Quantum free energy of two trapped particles with a quartic bond at T = 1/2

With ħ and Boltzmann's constant 1, H = (p_x² + p_y²)/2 + V on the whole plane, and V = 2x² + y² + (1/4)(x − y)⁴. Bound F = −T ln Z, where Z = tr e^(−H/T).

Bounds are rounded outwards (lower ones down, upper ones up), and the gaps between them come from the printed numbers, unless stated otherwise.

Expanded, V = (1/4)x⁴ − x³y + (3/2)x²y² − xy³ + (1/4)y⁴ + 2x² + y².

Take a Gaussian state centred at 0 with covariances [9/40, 1/20; 1/20, 3/10] in position and [16/13, −2/13; −2/13, 1] in momentum. By Wick, ⟨x⁴⟩ ≈ 0.15188, ⟨x³y⟩ ≈ 0.03375, ⟨x²y²⟩ ≈ 0.0725, ⟨xy³⟩ ≈ 0.0450, ⟨y⁴⟩ ≈ 0.2700, ⟨x²⟩ ≈ 0.2250 and ⟨y²⟩ ≈ 0.3000, so ⟨H⟩ ≈ 1.11538 + 0.03797 − 0.03375 + 0.10875 − 0.04500 + 0.06750 + 0.45000 + 0.30000 ≈ 2.00085. The covariances' product has eigenvalues (n + ½)² = 17/65, 3/10, and those Bose occupations give the entropy S = Σ[(n + 1)ln(n + 1) − n ln n] ≈ 0.25654. Any state has ⟨H⟩ − TS ≥ F (Gibbs–Bogoliubov), so F ≤ 1.8726.

Oscillator states |n,m⟩ of frequencies 7/3 and 2 have ⟨H⟩ ≈ 0.0688776n² + 0.321429nm + 0.0937500m² + 2.25340n + 1.75446m + 1.92358, whose lowest values are 1.924, 3.772, 4.246, 5.808, 6.415, 6.706. By Peierls's inequality their Boltzmann factors sum to at most Z, so all those with n, m ≤ 17 together give F ≤ 1.9064.

From below, V = (9/4)x² − (1/2)xy + (5/4)y² − 1/16 + P with P = (1/4)(x² − 2xy + y² − 1/2)² ≥ 0. Dropping P lowers every level, and leaves a harmonic well with floor −1/16, Hessian [9/2, −1/2; −1/2, 5/2] and ω² = (7 − √5)/2, (7 + √5)/2. The floor plus Σ T ln(2 sinh(ω/2T)), about −0.0625 + 0.7483 + 1.0676, gives F ≥ 1.7534.

Golden–Thompson, tr e^(A+B) ≤ tr e^A e^B, puts F above its classical value: Z ≤ (T/2π) ∫e^(−V/T). The first factor is 0.07958, and interval arithmetic puts the integral at most 0.9831, so F ≥ 1.2740.

Jensen's inequality for paths about their centroid (Feynman–Hibbs) smears V with variance 1/(12T) = 1/6 into (1/4)x⁴ − x³y + (3/2)x²y² − xy³ + (1/4)y⁴ + (5/2)x² − xy + (3/2)y² + 7/12. The same formula then bounds Z from below, with an integral of at least 0.24787, so F ≤ 1.9630.

Another split, picked for its gap in a larger basis, is V = (7/2)x² − 3xy + (5/2)y² − 9/4 + P with P = (1/4)(x² − 2xy + y² − 3)². Now keep P, and let Π project on the harmonic well's states of few quanta. The levels of ΠHΠ bound F from above. Replacing P by the smaller PΠ(ΠPΠ)⁻¹ΠP (Bazley–Fox) bounds it from below, and changes only finitely many harmonic levels, so the rest sum exactly. Gaps are relative to the estimated mean energy above V's minimum, Δ ≈ 1.97.
quanta | states | F ≥ | F ≤ | gap/Δ | time
1 | 3 | 1.836 | 1.913 | 3.9% | <0.01 s
2 | 6 | 1.8636 | 1.8683 | 0.24% | <0.01 s
4 | 15 | 1.86487 | 1.86517 | 0.015% | <0.01 s
6 | 28 | 1.864902 | 1.864922 | 0.0010% | 0.01 s
8 | 45 | 1.8649044 | 1.8649062 | 9.1×10⁻⁵% | 0.02 s
12 | 91 | 1.8649045 | 1.8649046 | 5.1×10⁻⁶% | 0.04 s
With 15 states the first levels lie in [1.8887, 1.8889], [3.513, 3.516], [4.289, 4.298], [5.145, 5.150], [5.993, 6.003], [6.77, 6.85]. With the first split, 45 states would leave an unrounded gap of 0.0013% of Δ.

These are the bounds on F over a range of temperatures, with each simple method's parameters chosen anew.
T | harmonic: F ≥ | classical: F ≥ | 91 states | Gaussian: F ≤ | Peierls: F ≤ | Hibbs: F ≤
1 | 1.419 | 1.228 | [1.579, 1.580] | 1.595 | 1.662 | 1.597
1/2 | 1.753 | 1.274 | [1.864, 1.865] | 1.873 | 1.907 | 1.963
1/4 | 1.783 | 0.971 | [1.888, 1.889] | 1.896 | 1.922 | 2.405
1/8 | 1.783 | 0.655 | [1.888, 1.889] | 1.897 | 1.922 | 4.071